Moment bounds for a dimer of face-sharing t₂g ions with eight electrons

The cluster has six orbitals and eight electrons, with model parameters in eV:
- ions A and B: orbitals a, e and e′ at ε = 0, with e and e′ raised by 0.5; U = 1.5, J = 0.3
Each atom has Σ εᵢnᵢ + U Σ nᵢ↑nᵢ↓, plus Kanamori's (U − 5J/2)nᵢnⱼ − 2J Sᵢ·Sⱼ + J(c†ᵢ↑c†ᵢ↓cⱼ↓cⱼ↑ + h.c.) for each pair of its orbitals. The hopping −t Σσ (c†ᵢσ cⱼσ + h.c.) has t = 1 for A(a)–B(a); t = −0.25 for A(e)–B(e) and A(e′)–B(e′).

E(S) is this finite model's lowest energy with total spin S, measured from 12.2 eV, the rounded minimum without hopping. Do high-degree operators on single atoms or bilinears between atoms give the better lower bound?

Bounds are rounded outwards (lower ones down, upper ones up, after a tiny safety margin that can shift even round values). Gaps and percentages come from the printed numbers, and those marked ≤ are rounded up.

Writing n(s) for n electrons with spin s, the interacting atoms have these lowest energies at and near their fillings:
- A and B: 3(1/2) at 3.417; 3(3/2) at 2.8; 4(0) at 6.7; 4(1) at 6.1; 5(1/2) at 10.5

Without hopping, a lowest state has 4(1) on A and 4(1) on B, at 6.1 + 6.1. With it, numerical eigenvectors give E(0) ≤ −0.37461, E(1) ≤ −0.48353 and E(2) ≤ −0.48549. For certified lower bounds we minimize ⟨H⟩ over symmetric moments that make ⟨X†Y⟩ positive semidefinite for X and Y in one list for the whole cluster, in a state annihilated by Σnᵢ − 8, by the total Sᶻ − S and S⁺, and by operators that lead to an impossible sector. The list always has 1, c, c† and the bilinears within each atom.

One route adds the bilinears between atoms, which gives the D, Q and G conditions. The other makes each interacting atom's density matrix positive, and adds the spin-½ parts of its cubic operators c†cc and quintic ones c†c†ccc, with adjoints, in which just one orbital, a hopping one, appears an odd number of times. For example, with A's orbitals numbered in order, the commutator of c₁↑ with that atom's energy is 1.5n₁↓c₁↑ + 0.6n₂↑c₁↑ + 0.9n₂↓c₁↑ − 0.3S⁻₂c₁↓ + 0.3c†₁↓c₂↓c₂↑ + 0.6n₃↑c₁↑ + 0.9n₃↓c₁↑ − 0.3S⁻₃c₁↓ + 0.3c†₁↓c₃↓c₃↑. Spin dressing adds Sᶻc↑ + S⁻c↓, with an ion's spin and another atom's hopping electron.

constraints | moments for each S | seconds | E(0) ≥ | E(1) ≥ | E(2) ≥ | gap/|E(2)|
atomic density matrices | 55, 106, 106 | 0.3 | −1.501 | −1.401 | −0.751 | 55%
those + cubic | 110, 216, 216 | 1.2 | −0.951 | −0.830 | −0.4963 | 2.2%
those + cubic + quintic | 629, 1254, 1254 | 32 | −0.883 | −0.785 | −0.4963 | 2.2%
DQG | 47, 96, 96 | 0.3 | −0.4572 | −0.5404 | −0.48550 | ≤0.01%
DQG + atomic density matrices | 66, 134, 134 | 0.6 | −0.4572 | −0.5404 | −0.48550 | ≤0.01%
both routes | 629, 1260, 1260 | 28 | −0.4190 | −0.5190 | −0.48550 | ≤0.01%
both + spin dressing | 674, 1368, 1368 | 26 | −0.4098 | −0.5160 | −0.48550 | ≤0.01%

For the quintet, which hopping takes down to −0.485 eV, DQG ends within 0.01 meV, while the atomic route leaves 10.81 meV. The trial states put the triplet 1.96 meV above the quintet, but the best bracket on E(1) is 32.47 meV wide, so the table doesn't prove that order. These are some uncertified optimal moments for S = 2, each rounded on its own, where a hop is Σσ (c†c + h.c.).

mean of | first row | with cubic | DQG | last row | trial state, symmetrized
electrons in A(a) | 1.500 | 1.510 | 1.500 | 1.500 | 1.500
electrons in A(e) | 1.250 | 1.245 | 1.250 | 1.250 | 1.250
spin squared on A | 2.000 | 2.088 | 2.096 | 2.096 | 2.096
hop A(a)–B(a) | 1.000 | 0.952 | 0.972 | 0.972 | 0.972
hop A(e)–B(e) | −0.500 | −0.490 | −0.486 | −0.486 | −0.486
spin product of A and B | 1.000 | 0.912 | 0.904 | 0.904 | 0.904

Scaling every hopping changes the comparison as follows, leaving out rows with a trial energy above −0.005 eV.

S | factor | E(S) ≤ | with cubic | gap | DQG | gap
0 | 0.25 | −0.0133 | −0.0156 | 17% | −0.0157 | 18%
0 | 0.5 | −0.0541 | −0.1028 | 90% | −0.0633 | 17%
0 | 2 | −2.6569 | −3.096 | 17% | −2.6927 | 1.3%
0 | 4 | −7.5200 | −7.931 | 5.5% | −7.5352 | 0.20%
1 | 0.25 | −0.008806 | −0.00927 | 5.3% | −0.008816 | ≤0.12%
1 | 0.5 | −0.034898 | −0.0755 | 116% | −0.034933 | 0.10%
1 | 2 | −2.8462 | −2.9176 | 2.5% | −2.8515 | 0.19%
1 | 4 | −7.7594 | −7.7738 | 0.19% | −7.7612 | 0.023%
2 | 2 | −1.71793 | −1.7225 | 0.27% | −1.71794 | ≤0.01%
2 | 4 | −4.20899 | −4.2115 | 0.060% | −4.20900 | ≤0.01%